Ground state of a quantum tree with three Dirichlet ends

The wires are AB, BC, CD, CF, DE, EH, FG, FI, BO, DO, EO of length 1. On each, the Hamiltonian is −d²/dx². At an end marked O, ψ = 0. At the vertices A to I, ψ is continuous and its outgoing slopes add up to zero. Bound the lowest level λ₁.

Bounds are rounded outwards (lower ones down, upper ones up), and the tabulated energies are rounded up. Gaps come from the printed bounds.

The total length is 11, and cutting AB, CF, EH, FG or FI would isolate a part from O, so rearrangement onto an interval with one free end gives λ₁ ≥ π²/484 ≥ 0.0203.

The torsion function w solves −w″ = 1. Its vertex values, named after the vertices, obey Σ(own − neighbour's)/ℓ = Σℓ/2, summed over a vertex's wires, of lengths ℓ:

2A − 2B = 1
−2A + 6B − 2C = 3
−2B + 6C − 2D − 2F = 3
−2C + 6D − 2E = 3
−2D + 6E − 2H = 3
−2C + 6F − 2G − 2I = 3
−2F + 2G = 1
−2E + 2H = 1
−2F + 2I = 1

So (A, B, C, D, E, F, G, H, I) = (93, 82, 120, 70, 57, 175, 186, 68, 186)/22.

wire | ℓ | w, with x from the first end | maximum | ∫w | ∫w²
AB | 1 | 93/22 − x²/2 | 93/22 at A | 134/33 | 16.51
BC | 1 | 41/11 + 49x/22 − x²/2 | 60/11 at C | 4.674 | 22.10
CD | 1 | 60/11 − 39x/22 − x²/2 | 60/11 at C | 4.402 | 19.81
CF | 1 | 60/11 + 3x − x²/2 | 175/22 at F | 224/33 | 46.60
DE | 1 | 35/11 − x/11 − x²/2 | 35/11 at D | 98/33 | 8.85
EH | 1 | 57/22 + x − x²/2 | 34/11 at H | 2.924 | 8.57
FG | 1 | 175/22 + x − x²/2 | 93/11 at G | 8.288 | 68.71
FI | 1 | 175/22 + x − x²/2 | 93/11 at I | 8.288 | 68.71
BO | 1 | 41/11 − 71x/22 − x²/2 | 41/11 at B | 1.947 | 4.95
DO | 1 | 35/11 − 59x/22 − x²/2 | 35/11 at D | 1.674 | 3.65
EO | 1 | 57/22 − 23x/11 − x²/2 | 57/22 at E | 1.379 | 2.46

For a positive function, the least value of −w″/w is a lower bound (Barta), so λ₁ ≥ 1/max w ≥ 0.1182. As a trial state, w gives λ₁ ≤ ∫w/∫w² ≈ 47.39/270.9, at most 0.1750.

A bound on λ₂ comes from the trace of the Green function. Between vertices it is the inverse R of the conductance matrix, and 11R has the lower triangle

A: 19
B: 8 8
C: 5 5 10
D: 2 2 4 6
E: 1 1 2 3 7
F: 5 5 10 4 2 21
G: 5 5 10 4 2 21 32
H: 1 1 2 3 7 2 2 18
I: 5 5 10 4 2 21 21 2 32

Setting ψ = 0 at all vertices lowers no level, and reduces Σ1/λₙ by T = Σℓ(Rᵤᵤ + Rᵤᵥ + Rᵥᵥ)/3 = (35 + 23 + 20 + 41 + 16 + 32 + 74 + 74 + 8 + 6 + 7)/33 = 112/11. It leaves the lowest levels π² and π². So 1/λ₁ ≤ T + 1/π², or λ₁ ≥ 0.09724, and 1/λ₂ ≤ T + 2/π² − 1/0.1750, or λ₂ ≥ 0.214.

The energy of w is 47.39/270.9 ≈ 0.1749, and its variance is 11/270.9 − 0.1749² ≈ 0.0100. Temple's bound is 0.1749 − 0.0100/(0.214 − 0.1749), which leaves nothing. Each further step solves −v″ = w and replaces w by v. The table gives its energy and variance, and Temple's bound both with λ₂ ≥ 0.214 and with λ₂ ≥ 0.641, which an exact count of levels proves.

step | upper | variance | lower, with 0.214 | with 0.641 | smaller gap/upper | time so far
1 | 0.17494 | 0.0100 | no bound | 0.1534 | 12% | <1 ms
2 | 0.162395 | 0.000406 | 0.15452 | 0.16154 | 0.53% | 2 ms
3 | 0.161606 | 2.565×10⁻⁵ | 0.161116 | 0.161552 | 0.033% | 3 ms
4 | 0.1615560 | 1.623×10⁻⁶ | 0.1615250 | 0.1615526 | 0.0021% | 5 ms